Order of two Bloch levels at Γ in a square lattice with plane group p4

A particle in the infinite continuum has H = −∇² + V, with

V = 0.4 C₁ + C₂ + 0.4 C₃ − 0.4 C₄
C₁ = cos x + cos y
C₂ = cos x cos y
C₃ = cos 2x + cos 2y
C₄ = cos(2x + y) + cos(x − 2y)

Lengths are in units of a/2π and energies of (2πħ/a)²/2m, for a square of side a. Reciprocal vectors G = (h, j) have integer entries, and |G|² = h² + j².

At Bloch vector k = (0, 0), sector A is odd under (x, y) → (−y, x). Sector B is even under (−y, x). Bound their lowest levels, E_A and E_B, and Δ = E_B − E_A.

Bounds are rounded outwards (lower ones down, upper ones up). Percentages and bounds on Δ come from the printed numbers.

Term by term V ≥ −(0.4×2 + 1×1 + 0.4×2 + 0.4×2) = −3.4, and subdividing the cell proves V ≥ v = −1.49.

Sector A has symmetrized waves of kinetic energy 1, 2, 4, …, of which twelve are needed.

function | kinetic energy t | mean square
f₁ = cos x − cos y | 1 | 1
f₂ = sin x sin y | 2 | 1/4
f₃ = cos 2x − cos 2y | 4 | 1
f₄ = cos(2x + y) − cos(x − 2y) | 5 | 1
f₅ = cos(2x − y) − cos(x + 2y) | 5 | 1
f₆ = sin 2x sin 2y | 8 | 1/4
f₇ = cos 3x − cos 3y | 9 | 1
f₈ = cos(3x + y) − cos(x − 3y) | 10 | 1
f₉ = cos(3x − y) − cos(x + 3y) | 10 | 1
f₁₀ = cos(3x − 2y) − cos(2x + 3y) | 13 | 1
f₁₁ = cos 4x − cos 4y | 16 | 1
f₁₂ = cos(4x + y) − cos(x − 4y) | 17 | 1

C₁f₁ = (1/2) f₃
C₂f₁ = −(1/2) f₁ + (1/4) f₄ + (1/4) f₅
C₃f₁ = (1/2) f₁ − (1/2) f₄ − (1/2) f₅ + (1/2) f₇
C₄f₁ = −f₂ − (1/2) f₃ + f₆ + (1/2) f₈
Vf₁ = −0.3 f₁ + 0.4 f₂ + 0.4 f₃ + 0.05 f₄ + 0.05 f₅ − 0.4 f₆ + 0.2 f₇ − 0.2 f₈
C₁f₃ = (1/2) f₁ + (1/2) f₄ + (1/2) f₅ + (1/2) f₇
C₂f₃ = (1/4) f₈ + (1/4) f₉
C₃f₃ = (1/2) f₁₁
C₄f₃ = −(1/2) f₁ − (1/2) f₅ + (1/2) f₁₀ + (1/2) f₁₂
Vf₃ = 0.4 f₁ + 0.2 f₄ + 0.4 f₅ + 0.2 f₇ + 0.25 f₈ + 0.25 f₉ − 0.2 f₁₀ + 0.2 f₁₁ − 0.2 f₁₂

So f₁ has energy θ = 1 − 0.3 = 0.7, and squared couplings (after normalization) w₂ = 0.4²/4 = 0.04, w₃ = 0.4² = 0.16, w₄ = 0.05² = 0.0025, w₅ = 0.05² = 0.0025, w₆ = 0.4²/4 = 0.04, w₇ = 0.2² = 0.04 and w₈ = 0.2² = 0.04. Orthogonal to f₁ and f₃, H ≥ t + v ≥ 2 − 1.49 = 0.51. So E = 0.364 is a lower bound if the Schur complement of H − E on f₁ and f₃ is nonnegative. Each other function lowers that by at most the product of its couplings over t + v − E, which leaves [[a, b], [b, c]], with
a = 0.336 − 0.04/0.146 − 0.005/3.146 − 0.04/6.146 − 0.04/7.146 − 0.04/8.146 ≥ 0.0434
c = 3.636 − 0.2/3.146 − 0.04/7.146 − 0.125/8.146 − 0.04/11.146 − 0.04/14.146 − 0.04/15.146 ≥ 3.5424
|b| = |0.4 − 0.03/3.146 − 0.04/7.146 + 0.05/8.146| ≤ 0.3911
As a > 0 and ac ≥ b², E_A ≥ 0.364. From above, f₁ + u f₃ has energy (0.7 + 0.8 u + 4 u²)/(1 + u²), and u = −0.12 gives E_A ≤ 0.653.

Sector B starts at t = 0, 1, 2, …, of which nine are needed.

function | t | mean square
g₁ = 1 | 0 | 1
g₂ = cos x + cos y | 1 | 1
g₃ = cos x cos y | 2 | 1/4
g₄ = cos 2x + cos 2y | 4 | 1
g₅ = cos(2x + y) + cos(x − 2y) | 5 | 1
g₆ = cos(2x − y) + cos(x + 2y) | 5 | 1
g₇ = cos 2x cos 2y | 8 | 1/4
g₈ = cos 3x + cos 3y | 9 | 1
g₉ = cos(3x + y) + cos(x − 3y) | 10 | 1

C₁g₁ = g₂
C₂g₁ = g₃
C₃g₁ = g₄
C₄g₁ = g₅
Vg₁ = 0.4 g₂ + g₃ + 0.4 g₄ − 0.4 g₅
C₁g₂ = g₁ + 2 g₃ + (1/2) g₄
C₂g₂ = (1/2) g₂ + (1/4) g₅ + (1/4) g₆
C₃g₂ = (1/2) g₂ + (1/2) g₅ + (1/2) g₆ + (1/2) g₈
C₄g₂ = g₃ + (1/2) g₄ + g₇ + (1/2) g₉
Vg₂ = 0.4 g₁ + 0.7 g₂ + 0.4 g₃ + 0.45 g₅ + 0.45 g₆ − 0.4 g₇ + 0.2 g₈ − 0.2 g₉

Here θ = 0, and w₂ = 0.4² = 0.16, w₃ = 1²/4 = 0.25, w₄ = 0.4² = 0.16 and w₅ = 0.4² = 0.16. Keeping g₁ and g₂, with E = −0.423 below 2 − 1.49:
a = 0.423 − 0.25/0.933 − 0.16/2.933 − 0.16/3.933 ≥ 0.0598
c = 2.123 − 0.04/0.933 − 0.405/3.933 − 0.04/6.933 − 0.04/7.933 − 0.04/8.933 ≥ 1.9618
|b| = |0.4 − 0.1/0.933 + 0.18/3.933| ≤ 0.3386
As a > 0 and ac ≥ b², E_B ≥ −0.423. From above, g₁ + u g₂ has energy (0.8 u + 1.7 u²)/(1 + u²), and u = −0.22 gives E_B ≤ −0.089.

So far −1.076 ≤ Δ ≤ −0.453, which already puts B lower. Now let P project on a sector's n functions of least kinetic energy, listed above or not. Ritz's upper bound ignores the rest. Schur's lower bound keeps the couplings to them, but lowers V to −1.49 among them. Aronszajn's lowers W = V + 1.49 ≥ 0 to WP(PWP)⁻¹PW, and also bounds the second level, which Temple's inequality needs.

sector | n | Ritz (upper) | Schur | Aronszajn | Temple | (upper − best lower)/splitting | time
A | 1 | 0.70 | 0.35 | 0.38 | −5.24 | 38% | 4 ms
A | 3 | 0.613 | 0.586 | 0.588 | 0.442 | 3.0% | 3 ms
A | 7 | 0.5963 | 0.5903 | 0.5905 | 0.5458 | 0.69% | 3 ms
A | 17 | 0.5913521 | 0.5913420 | 0.5913421 | 0.5911099 | 0.0012% | 4 ms
B | 1 | 0.00 | −0.80 | −0.67 | no bound | 80% | 3 ms
B | 3 | −0.167 | −0.273 | −0.263 | −0.379 | 12% | 3 ms
B | 7 | −0.2420 | −0.2436 | −0.2435 | −0.2502 | 0.18% | 3 ms
B | 16 | −0.243297 | −0.243324 | −0.243324 | −0.243567 | 0.0032% | 4 ms
B | 37 | −0.24332170 | −0.24332171 | −0.24332171 | −0.24332171 | 1.2×10⁻⁶% | 5 ms

Hence −0.83467381 ≤ Δ ≤ −0.83466380, and B is lower. Among all the levels at this k (uncertified), E_A is band 4 and E_B is band 1.

First-order perturbation theory gives Δ = −0.7. Second order gives 0.7 − 0.04/1 − 0.16/3 − 0.005/4 − 0.04/7 − 0.04/8 − 0.04/9 ≈ 0.59026 for A, which is provably too low, by about 0.13% of |Δ|. For B it gives 0 − 0.16/1 − 0.25/2 − 0.16/4 − 0.16/5 ≈ −0.35700, which is provably too low, by about 14% of |Δ|.

Against E_A ≈ 0.591343 (from a more precise calculation), at n = 7 the Ritz value, 0.596280, is 0.004937 too high and the Schur bound, 0.590350, is 0.000993 too low. The omitted part of the state has mean kinetic energy 10.3 and mean potential 0.1 (uncertified), where the bound assumes −1.49. Giving every omitted function the least of their kinetic energies, 10, makes the Schur bound 0.590083, which multiplies its error by 1.3. Using the floor −3.4 instead makes the Schur bound 0.588513, which multiplies its error by 2.8.